Relaxation rate of a kinetically constrained spin chain

In equilibrium the sites of an infinite chain independently hold 0 or 1, with probabilities 1/4 and 3/4. Site i is redrawn at rate 1 in the surroundings 0·00, 0·11, 1·00, 1·01, 1·11 and at rate 2 in the surroundings 0·10 (the dot is site i), and is frozen otherwise. Bound the generator's gap Δ.

All bounds are rounded outwards (lower ones down, upper ones up). The percentage width comes from the printed bounds.

Minus the generator is H = Σhᵢ, where hᵢ = g(1 − average over site i), and the rate g depends on the context, which is written with a dot for that site. A site with 11 on its right is always mobile, so that string can spread to free any site, and only constants are invariant.

On 2 free sites (in parentheses) between fixed ones, the slowest blocks of H are
0(00,01,10,11)01: [[3,0,−3,0], [0,6,0,−6], [−1,0,4,−3], [0,−2,−1,3]]/4, characteristic polynomial x(16x³ − 64x² + 75x − 24), eigenvalues 0, 0.523, 1.35, 2.13
0(00,01,11)10: [[6,−6,0], [−2,5,−3], [0,−1,1]]/4, characteristic polynomial x(8x² − 24x + 13), eigenvalues 0, (6 − √10)/4, (6 + √10)/4
0(00,01,10,11)11: [[3,−3,0,0], [−1,4,0,−3], [0,0,3,−3], [0,−1,−1,2]]/4, eigenvalues 0, 1/2, 1, 3/2
1(00,01,10,11)00: [[6,−3,−3,0], [−1,1,0,0], [−1,0,4,−3], [0,0,−1,1]]/4, characteristic polynomial x(x − 1)(4x² − 8x + 1), eigenvalues 0, (2 − √3)/2, 1, (2 + √3)/2
1(00,10,11)01: [[3,−3,0], [−1,4,−3], [0,−1,1]]/4, characteristic polynomial x(16x² − 32x + 13), eigenvalues 0, (4 − √3)/4, (4 + √3)/4
1(00,01,10,11)10: [[9,−6,−3,0], [−2,5,0,−3], [−1,0,1,0], [0,−1,0,1]]/4, characteristic polynomial x(x − 1)(2x² − 6x + 1), eigenvalues 0, (3 − √7)/2, 1, (3 + √7)/2

On 3 free sites, the slowest blocks of H are
0(000,001,010,011,100,101,110,111)00: [[9,−3,−3,0,−3,0,0,0], [−1,7,0,−6,0,0,0,0], [−1,0,10,−3,0,0,−6,0], [0,−2,−1,6,0,0,0,−3], [−1,0,0,0,7,−3,−3,0], [0,0,0,0,−1,1,0,0], [0,0,−2,0,−1,0,6,−3], [0,0,0,−1,0,0,−1,2]]/4, characteristic polynomial x(x − 1)(2x − 5)(16x⁵ − 136x⁴ + 410x³ − 524x² + 255x − 27), eigenvalues 0, 0.144, 0.827, 1, 1.80, …
0(000,001,010,011,100,101,110,111)10: [[9,−6,0,0,−3,0,0,0], [−2,5,0,−3,0,0,0,0], [0,0,6,0,0,0,−6,0], [0,−1,0,4,0,0,0,−3], [−1,0,0,0,10,−6,−3,0], [0,0,0,0,−2,5,0,−3], [0,0,−2,0,−1,0,3,0], [0,0,0,−1,0,−1,0,2]]/4, characteristic polynomial x(512x⁷ − 5632x⁶ + 24608x⁵ − 54592x⁴ + 65096x³ − 40444x² + 11439x − 960), eigenvalues 0, 0.138, 0.588, 0.915, 1.47, …

Upper bounds. A test function Σₓe^(ikx)uₓ gives Δ ≤ f/S, its Dirichlet form over its variance, per site. Below, [w] is 1 where the string w occurs and 0 elsewhere. For u = [101010] at k = π, f sums probability × rate × |change|² over one direction of each move that contributes: 1010(1→0)00 27/16384 × 1/4 × 1; 001(1→0)01010 81/262144 × 1/4 × 1; 00101(1→0)01010 0.0000579 × 1/4 × 1; 10101(1→0)00 81/65536 × 1/4 × 1; 10101(1→0)0100 0.000232 × 1/4 × 1; 10101(1→0)01010 0.000174 × 1/4 × 4; 10101(1→0)01011 0.000521 × 1/4 × 1; 10101(1→0)011 0.00278 × 1/4 × 1; 10101(1→0)11 729/65536 × 1/4 × 1; 1101(1→0)01010 0.000695 × 1/4 × 1; 11(1→0)01010 243/65536 × 1/4 × 1. S is the Fourier sum of the covariances at all distances, and both come from unrounded values. The best few distinct bounds from each length of string, with k the best multiple of π/2 or π/3 for each u:
u | mean | covariance at distance 0, 1, … | k | S | f | Δ ≤
[0] | 1/4 | 3/16 | 0 | 3/16 | 165/1024 | 55/64
[01] | 3/16 | 39/256, −9/256 | 0 | 21/256 | 21/256 | 1
[11] | 9/16 | 63/256, 27/256 | 0 | 117/256 | 405/1024 | 45/52
[010] | 3/64 | 183/4096, −9/4096, 27/4096 | π | 255/4096 | 201/4096 | 67/85
[101] | 9/64 | 495/4096, −81/4096, 27/4096 | π | 711/4096 | 9/64 | 64/79
[1010] | 9/256 | 0.0339, −81/65536, 351/65536, −81/65536 | π | 3249/65536 | 1071/32768 | 238/361
[10101] | 27/1024 | 0.0257, −0.000695, 0.00425, −0.000695, … | π | 0.03741 | 27/1024 | 0.705
[101010] | 27/4096 | 0.00655, −0.0000435, 0.00119, −0.0000435, … | π | 0.00957 | 0.00575 | 0.601
Optimizing u on 2, 3, 7, 9 sites (2, 4, 64, 256 parameters, 0.4 s) gives Δ ≤ 0.851, 0.673, 0.407, 0.369 at k = π.

Lower bounds. Let εₘ be the least nonzero level of m consecutive terms with the worst fixed boundary. Terms more than 2 apart commute, so their products are ≥ 0, and ‖h‖ ≤ 2. Squaring the block and adding its translates, as Knabe did, then gives Δ ≥ (mεₘ − 2² × 2)/(m − 2), which no length below makes positive. More flexibly, a semidefinite program makes Σᵢⱼhᵢhⱼ/(m − |i − j|) − γΣhᵢ/m + Y⊗1 − 1⊗Y ≥ 0 on the block, where Y acts on the excited states of m − 1 terms, within each class of strings that they connect. Over all translates Y cancels and only distant products are missing, so H² ≥ γH and Δ ≥ γ.
m | largest matrix | εₘ ≥ | that boundary | unknowns in Y | γ | seconds
3 | 8 | 0.1377 | 0…10 | 42 | fails (≈ −0.034) | 0.03
4 | 16 | 0.1008 | 1…10 | 210 | 0.0415 | 0.07
5 | 32 | 0.0885 | 0…10 | 930 | 0.0428 | 0.4
6 | 64 | 0.0754 | 1…10 | 3906 | 0.0430 | 11
7 | 128 | 0.0701 | 0…10 | – | not run | 0.08
8 | 256 | 0.0639 | 1…10 | – | not run | 0.3

What mattered at m = 5. Each version of that inequality is limited by a worst block state (uncertified), whose products at distance 0, 1, … add up to about the best γ, in units of its energy. With Y = 0 it has 30, 21, 34, 14, 1% of its energy on successive terms, whereas Y forces equal shares.
version | % of its energy in the leading contexts | products by distance | γ
Y = 0 | 1·01: 53, 0·10: 33, 1·11: 12, 0·00: 1, the rest: 1 | 1.333, −1.564, 0.034, 0.002, 0.0003 | none
no products beyond distance 2 | 1·01: 57, 0·10: 30, 1·11: 9, 1·00: 2, the rest: 2 | 1.2986, −1.3266, 0.0679 | 0.0399
full | 1·01: 58, 0·10: 30, 1·11: 8, 1·00: 2, the rest: 2 | 1.3011, −1.3328, 0.0726, 0.0017, 0.0003 | 0.0428

So 0.0430 ≤ Δ ≤ 0.369, a width of 88% of the upper bound.